Three strictly correlated electrons in a dot of 11 squares

In the continuous plane, the density ρ is constant on unit squares, listed with their lowest corners: A (1,0) 0.15, B (0,1) 0.35, C (1,1) 0.2, D (2,1) 0.15, E (3,1) 0.1, F (0,2) 0.55, G (1,2) 0.35, H (2,2) 0.2, J (3,2) 0.15, K (1,3) 0.55, L (3,3) 0.25. Pairs at distance d repel with w = 1/d. V is the least mean repulsion of any plan, a joint distribution of the 3 positions with density ρ.

Bounds on V are rounded outwards (lower ones down, upper ones up). Gaps come from the printed numbers.

With ∫rρ = (4.95, 7.2) and ∫r²ρ = 31.30, the mean d² of a pair is at most (31.30 − 76.34/3) ≈ 5.85, which would need a fixed centre of mass. As w is falling and convex in d², V ≥ 1.240.

A plan on cell centres becomes a continuous one, with the same distances, when all particles slide together across their cells. This one gives V ≤ 1.550:
probability | cells | d² | repulsion, rounded
0.125 | AFH | 5, 5, 4 | 0.447 + 0.447 + 0.500 = 1.394
0.025 | AGK | 4, 9, 1 | 0.500 + 0.333 + 1.000 = 1.833
0.025 | BGJ | 2, 10, 4 | 0.707 + 0.316 + 0.500 = 1.523
0.25 | BGL | 2, 13, 5 | 0.707 + 0.277 + 0.447 = 1.431
0.075 | BHK | 5, 5, 2 | 0.447 + 0.447 + 0.707 = 1.601
0.125 | CFK | 2, 4, 2 | 0.707 + 0.500 + 0.707 = 1.914
0.075 | CJK | 5, 4, 5 | 0.447 + 0.500 + 0.447 = 1.394
0.15 | DFK | 5, 5, 2 | 0.447 + 0.447 + 0.707 = 1.601
0.1 | EFK | 10, 8, 2 | 0.316 + 0.354 + 0.707 = 1.377
0.05 | FGJ | 1, 9, 4 | 1.000 + 0.333 + 0.500 = 1.833

For a lower bound, take any plan and round each coordinate up or down at random, independently and without bias, to a mesh of spacing h. That adds a variance of h²/6 on average, so if w″ ≤ κ the repulsion rises by at most κh²/6 for each pair and axis, or κh² in all. Lowering 1/d to (3c² − d²)/(2c³) for d < c makes κ = 2/c³. Whatever the plan, each cell's weight goes equally to its corners, giving node occupations m. So for any potential u on the nodes, the rounded plan costs at least the mesh bound, Σmu + min(repulsion − Σu), minimized over all their configurations. For h = 1 and c = 2.3, with an optimal u rounded:
y = 0, x = 1, 2: m = 0.0375, 0.0375; u = 0.083, 0.083
y = 1, x = 0, 1, 2, 3, 4: m = 0.0875, 0.175, 0.125, 0.0625, 0.025; u = 0.182, 0.329, 0.329, 0.182, 0.012
y = 2, x = 0, 1, 2, 3, 4: m = 0.225, 0.3625, 0.225, 0.15, 0.0625; u = 0.329, 0.501, 0.525, 0.329, 0.068
y = 3, x = 0, 1, 2, 3, 4: m = 0.1375, 0.3625, 0.275, 0.15, 0.1; u = 0.291, 0.486, 0.486, 0.308, 0.068
y = 4, x = 1, 2, 3, 4: m = 0.1375, 0.1375, 0.0625, 0.0625; u = 0.27, 0.27, 0.152, 0
Rounded down, Σmu is 1.0464 and the minimum is 0.2045, with particles at (2, 2), (2, 2) and (0, 3).

Finer meshes, with upper bounds from sliding plans across cells of side h (the best of which stands for V in gap/V), give
h | nodes | c | mesh bound | κh², rounded up | V ≥ | V ≤ | gap/V | time
1 | 21 | 2.3 | 1.250 | 0.165 | 1.085 | 1.550 | 33% | 0.02 s
1/2 | 63 | 1.9 | 1.347 | 0.073 | 1.274 | 1.431 | 11% | 0.07 s
1/3 | 127 | 1.8 | 1.368 | 0.039 | 1.329 | 1.416 | 6.2% | 0.3 s
1/4 | 213 | 1.8 | 1.372 | 0.022 | 1.350 | 1.410 | 4.3% | 1 s
1/6 | 451 | 1.7 | 1.385 | 0.012 | 1.373 | 1.407 | 2.4% | 14 s

Averages over the finest plan (uncertified):
one electron in | the others' centre | nearest neighbour
A, around (1.5, 0.5) | (1.5, 2.8) | 2.2
B, around (0.5, 1.5) | (2.2, 2.8) | 1.8
C, around (1.5, 1.5) | (1.8, 3.0) | 1.7
D, around (2.5, 1.5) | (1.1, 2.9) | 2.0
E, around (3.5, 1.5) | (1.1, 2.6) | 2.5
F, around (0.5, 2.5) | (2.2, 2.4) | 1.7
G, around (1.5, 2.5) | (1.8, 2.4) | 1.7
H, around (2.5, 2.5) | (0.9, 2.1) | 1.8
J, around (3.5, 2.5) | (1.1, 2.3) | 2.3
K, around (1.5, 3.5) | (1.7, 1.9) | 1.8
L, around (3.5, 3.5) | (1.0, 2.2) | 2.4